Exactly solvable pieces for the spin-1/2 Heisenberg model on a modulated triangular lattice, J = (1, −3/4)

Spins 1/2 sit on an infinite triangular lattice with a periodic pattern of couplings. Its 2D cell has three sites (A1 to A3), and A2(1,0) is A2 shifted by (1,0) cells. Each cell's nine bonds form two symmetry classes:
class 1, J₁ = 1: A1–A2, A1–A3, A2–A3 (making triangles)
class 2, J₂ = −3/4: A1–A2(1,0), A1–A2(1,−1), A1–A3(0,−1), A1–A3(1,−1), A2–A3(−1,0), A2–A3(0,−1) (making a connected net)
H = Σ J Sᵢ·Sⱼ counts each bond once, with ħ = 1. Bound the ground-state energy per site, e.

Decimal bounds are rounded outwards (lower ones down, upper ones up). Gaps and percentages come from the printed numbers.

Let cₖ be the mean of ⟨S·S⟩ over class k. The classes have 1 and 2 bonds per site, so e = c₁ − (3/2)c₂. An operator inequality on a small piece, averaged over its symmetry copies, constrains c₁ and c₂ in any state. Minimizing e under such constraints gives a lower bound. A piece's sites are numbered as listed, and a sum of spins shares its letter with its quantum number.

Single bonds allow −3/4 ≤ c₁, c₂ ≤ 1/4, so e ≥ −9/8, with the optimum c = (−3/4, 1/4).

Stars.
(a) On the two-arm star {A1, A2, A3}, K = S₂+S₃ and T = S₁+K give S₁·K = (1/2)T(T+1) − (1/2)K(K+1) − 3/8, with minimum −1 at (K, T) = (1, 1/2) (next 0 at (0, 1/2), then 1/2 at (1, 3/2)). Its two bonds of class 1 give 2c₁ ≥ −1, which the last optimum's −3/2 violates.
By c₂ ≤ 1/4 and (a), e = (3/2)(−c₂) + (1/2)(2c₁) ≥ −3/8 − 1/2 = −7/8, now at c = (−1/2, 1/4).

Simplices.
(b) On the triangle {A1, A2, A3}, T = S₁+S₂+S₃ gives S₁·S₂ + S₁·S₃ + S₂·S₃ = (1/2)T(T+1) − 9/8, with minimum −3/4 at T = 1/2 (next 3/4 at 3/2). Its three bonds of class 1 give 3c₁ ≥ −3/4, which the last optimum's −3/2 violates.
By c₂ ≤ 1/4 and (b), e = (3/2)(−c₂) + (1/3)(3c₁) ≥ −3/8 − 1/4 = −5/8, now at c = (−1/4, 1/4).

Complete multipartite pieces gain nothing, as c = (−1/4, 1/4) still satisfies both inequalities kept for these pieces: 2c₁ + 2c₂ ≥ −2, from equal weights on the square {A1, A2, A3, A3(0,−1)} (opposite corners first); and c₁ + 3c₂ ≥ −2, from equal weights on the square {A1, A1(1,0), A2(1,0), A3(1,−1)} (opposite corners first).

Pieces with weighted inner bonds.
(c) On the triangle {A1, A2(1,−1), A3(1,−1)}, K = S₂+S₃ and T = S₁+K give −2S₁·K + S₂·S₃ = −T(T+1) + (3/2)K(K+1), with minimum −3/4 at (K, T) = (0, 1/2) and (1, 3/2) (next 9/4 at (1, 1/2)). Its bonds 2–3 (class 1) and 1–2, 1–3 (class 2), counted with their weights, give c₁ − 4c₂ ≥ −3/4, which the last optimum's −5/4 violates.
By (b) and (c), e = (5/24)(3c₁) + (3/8)(c₁ − 4c₂) ≥ −5/32 − 9/32 = −7/16, now at c = (−1/4, 1/8).

Trial states give upper bounds.
Point the spins in a plane, with A1 at 0°, A2 at 80°, A3 at 165°, and turn them by 0° and 125° per cell along the two axes. Then c₁ = (1/12)cos 80° + (1/12)cos 85° + (1/12)cos 165° and c₂ = (1/8)cos 40° + (1/24)cos 45° + (1/24)cos 80° + (1/24)cos 85°, so e ≤ −0.2628.
Put A3 down and A1 and A2 up, reversing with each step along the second axis. Then 2 of 3 and 2 of 6 bonds are antiparallel, so c = (−1/12, 1/12) and e ≤ −5/24 < −0.2083.
On each antiparallel bond of class 1, with i up and j down, now apply exp(−2iθ SˣᵢSʸⱼ), and write s = sin θ, u = cos θ. These gates commute, and a partner of spin S shortens a site's mean spin by u^(2S). Summing 2S over a site's partners gives m = 1 (A1, A2) and 2 (A3). With g = uᵐ⁻¹, a gated bond's ⟨S·S⟩ is multiplied by gᵢgⱼ + s(gᵢ + gⱼ), and any other's by u^(2S) for each partner that its ends don't share:
  c₁ = 1/12 − (1/6)u − (1/6)s − (1/6)su
  c₂ = (1/12)u³
At s = 0.51, c ≈ (−0.2181, 0.0530) and e ≤ −0.2976.
Or isolate the bonds {A1, A2} and {A2(0,1), A3(0,1)} and the bond {A3, A1(0,1)}, repeated by (1,0) and (1,−2). Rotation-averaged ground states make all other bonds vanish. So e ≤ (−2 × 3/4 − 3/16)/6 = −9/32 = −0.28125.

Each row keeps the pieces above it, except in the last column. Gaps run from the exact fractions above to the −0.2976 of the gated state, relative to its magnitude.
pieces added | inequalities kept for these pieces (the strongest for each left side) | e ≥ | gap | e ≥ from these and single bonds
single bonds | 4 | −1.1250 | 278% | −1.1250
stars | 6 | −0.8750 | 194% | −0.8750
simplices | 3 | −0.6250 | 110% | −0.6250
complete multipartite pieces | 2 | −0.6250 | 110% | −1.1250
pieces with weighted inner bonds | 40 | −0.4375 | 47% | −0.5417
The last column also rests on:
  4c₁ + 2c₂ ≥ −3/2, from weights 2 (3–4) and 1 (1–3, 1–4, 2–3, 2–4) on the braced square {A3, A3(0,−1), A1, A2}
  for pieces with weighted inner bonds, e = (4/9)(c₁ − 4c₂) + (5/36)(4c₁ + 2c₂) ≥ −1/3 − 5/24 = −13/24
Of the inequalities kept in all rows together, 45 aren't printed above, as no bound in the table needs them.

So −0.4375 ≤ e ≤ −0.2976. The gated state leaves slack 0.0957 in (b) and 0.3199 in (c). Multiplied by 5/24 and 3/8, that is 14% and 86% of the gap of 0.1399. With e ≤ −0.2976, single bonds and the lettered inequalities force −0.250 ≤ c₁ ≤ −0.026; 0.031 ≤ c₂ ≤ 0.181.